Weighted Anderson clusters for the spin-½ Heisenberg two-leg ladder with ring exchange

Each cell n ∈ ℤ has spins aₙ and bₙ of length ½ (ħ = 1), and

H = Σₙ [aₙ·aₙ₊₁ + bₙ·bₙ₊₁ + 0.5 aₙ·bₙ − 0.2 R(aₙ, bₙ, bₙ₊₁, aₙ₊₁)],

where R is the cyclic permutation of four spins plus its inverse. Bound the ground-state energy per cell, e, by sharing each coupling among its copies in a finite cluster, equally and then optimally.

Gaps come from the printed, rounded bounds.

If the translates of K add up to H, then e is at least K's lowest level. All bounds are verified and rounded outwards. On the consecutive sites a₁, b₁, a₂, b₂ (written a₁…b₂), equal shares give

K = a₁·a₂ + b₁·b₂ + (1/4) (a₁·b₁ + a₂·b₂) − (1/5) R(a₁, b₁, b₂, a₂).

For total spin 0, with a₁ + b₁ of length 0 or 1, the matrix is [[−23/40, −7√3/10], [−7√3/10, −27/40]]. The sectors of K begin at −(25 + 2√589)/40 ≈ −1.8385 for total spin 0 (2 multiplets), −0.375 for 1 (3) and 0.225 for 2 (1). So e ≥ −1.839.

On a₁…a₃, equal shares give

K = (1/2) (a₁·a₂ + a₂·a₃) + b₁·b₂ + (1/4) (a₁·b₁ + a₂·b₂) − (1/5) R(a₁, b₁, b₂, a₂).

The sectors of K begin at −1.550 for total spin ½ (5 multiplets), −0.332 for 3/2 (4) and 0.225 for 5/2 (1). So e ≥ −1.550.

The lowest multiplet has ⟨a₁·a₂⟩ = −0.62 and ⟨a₂·a₃⟩ = −0.22; ⟨a₁·b₁⟩ = −0.276 and ⟨a₂·b₂⟩ = −0.265. To first order, moving part of a positive coupling to a copy with a higher mean raises the level. Optimizing and rounding gives

K = 0.25 a₁·a₂ + 0.75 a₂·a₃ + b₁·b₂ + 0.5 a₂·b₂ − 0.2 R(a₁, b₁, b₂, a₂).

The sectors of K begin at −1.488 for total spin ½, −0.522 for 3/2 and 0.225 for 5/2. So e ≥ −1.488. This cluster's −1.487 in the table below uses the shares before rounding.

Matrix-product states of bond dimension χ give e ≤ −0.845 (χ = 2), −1.133 (χ = 4), −1.1478 (χ = 8), −1.1499 (χ = 16) and −1.1500 (χ = 32 to 48). For 12 of the 21 clusters tried, picked by their results, the table has the lower bound with equal shares, that level's total spin, and the bound with optimized shares. A gap is the distance to −1.1500 as a fraction of that bound's depth below the infinite-temperature energy of −0.05.

cluster | spins | states | equal shares | total spin | gap | optimized | gap | time
a₁…b₂ | 4 | 16 | −1.839 | 0 | 63% | −1.839 | 63% | 0.01 s
a₁…a₃ | 5 | 32 | −1.550 | ½ | 36% | −1.487 | 31% | 0.02 s
a₁…b₃ | 6 | 64 | −1.337 | 0 | 17% | −1.219 | 6.3% | 0.02 s
a₁…a₄ | 7 | 128 | −1.267 | ½ | 11% | −1.218 | 6.2% | 0.03 s
a₁…b₄ | 8 | 256 | −1.339 | 0 | 17% | −1.216 | 6.0% | 0.1 s
a₁…a₅ | 9 | 512 | −1.261 | ½ | 10% | −1.187 | 3.4% | 0.1 s
a₁…b₅ | 10 | 1024 | −1.264 | 0 | 10% | −1.165 | 1.4% | 0.3 s
a₁…a₆ | 11 | 2048 | −1.220 | ½ | 6.4% | −1.165 | 1.4% | 0.4 s
a₁…b₆ | 12 | 4096 | −1.254 | 0 | 9.5% | −1.163 | 1.2% | 3 s
a₁…a₇ | 13 | 8192 | −1.213 | ½ | 5.7% | −1.1583 | 0.75% | 2 s
a₁…b₇ | 14 | 16384 | −1.230 | 0 | 7.3% | −1.1544 | 0.40% | 5 s
b₁…a₈ | 14 | 16384 | −1.176 | 1 | 2.4% | −1.1564 | 0.58% | 6 s

So −1.1544 ≤ e ≤ −1.1500. The lower bound comes from the row a₁…b₇, by a separate certificate that is not printed. Optimized, a₁…b₅ already beats the −1.176 of 14 spins with equal shares. On a₁…a₆ optimizing gains 0.055. With the rest kept equal, reweighting aₙ·aₙ₊₁ and bₙ·bₙ₊₁ alone recovers 35% of the unrounded gain; aₙ·bₙ alone, 48%; R(aₙ, bₙ, bₙ₊₁, aₙ₊₁) alone, 48% (separate gains need not add up).

On a₁…b₇, the rounded shares below, listed from left to right, prove e ≥ −1.1545. This cluster's −1.1544 in the table above uses the shares before rounding. At the optimum, some state of the lowest level gives all copies of a term one mean. The means are uncertified.

term | copies' means at equal shares | new shares | common mean at the optimum | trial state
aₙ·aₙ₊₁ | −0.52, −0.28, −0.38, −0.38, −0.28, −0.52 | 0.061, 0.179, 0.26, 0.26, 0.179, 0.061 | −0.360 | −0.353
bₙ·bₙ₊₁ | −0.52, −0.28, −0.38, −0.38, −0.28, −0.52 | 0.061, 0.179, 0.26, 0.26, 0.179, 0.061 | −0.360 | −0.353
aₙ·bₙ | −0.45, −0.34, −0.45, −0.38, −0.45, −0.34, −0.45 | −0.046, 0.073, 0.128, 0.191, 0.127, 0.073, −0.046 | −0.422 | −0.432
R(aₙ, bₙ, bₙ₊₁, aₙ₊₁) | 1.55, 0.82, 1.16, 1.16, 0.82, 1.55 | −0.015, −0.035, −0.05, −0.05, −0.035, −0.015 | 1.117 | 1.143

Periodic rings have the uncertified energies per cell −1.1622 for 6 cells (below [−1.1544, −1.1500]), −1.1454 for 7 (above) and −1.1528 for 8 (inside).

With coupling J on R(aₙ, bₙ, bₙ₊₁, aₙ₊₁), the cluster a₁…a₃ has these rounded best shares. The upper bounds use χ ≤ 16.

J | equal-share bound | shares of aₙ·aₙ₊₁ | aₙ·bₙ | e ≥ | e ≤
−0.1 | −1.397 | 0.4, 0.6 | 0.1, 0.4 | −1.377 | −1.044
−0.3 | −1.721 | 0, 1 | 0, 0.5 | −1.616 | −1.270
−0.4 | −1.901 | 0, 1 | −0.25, 0.75 | −1.746 | −1.399
−0.6 | −2.277 | −0.25, 1.25 | −0.25, 0.75 | −2.027 | −1.669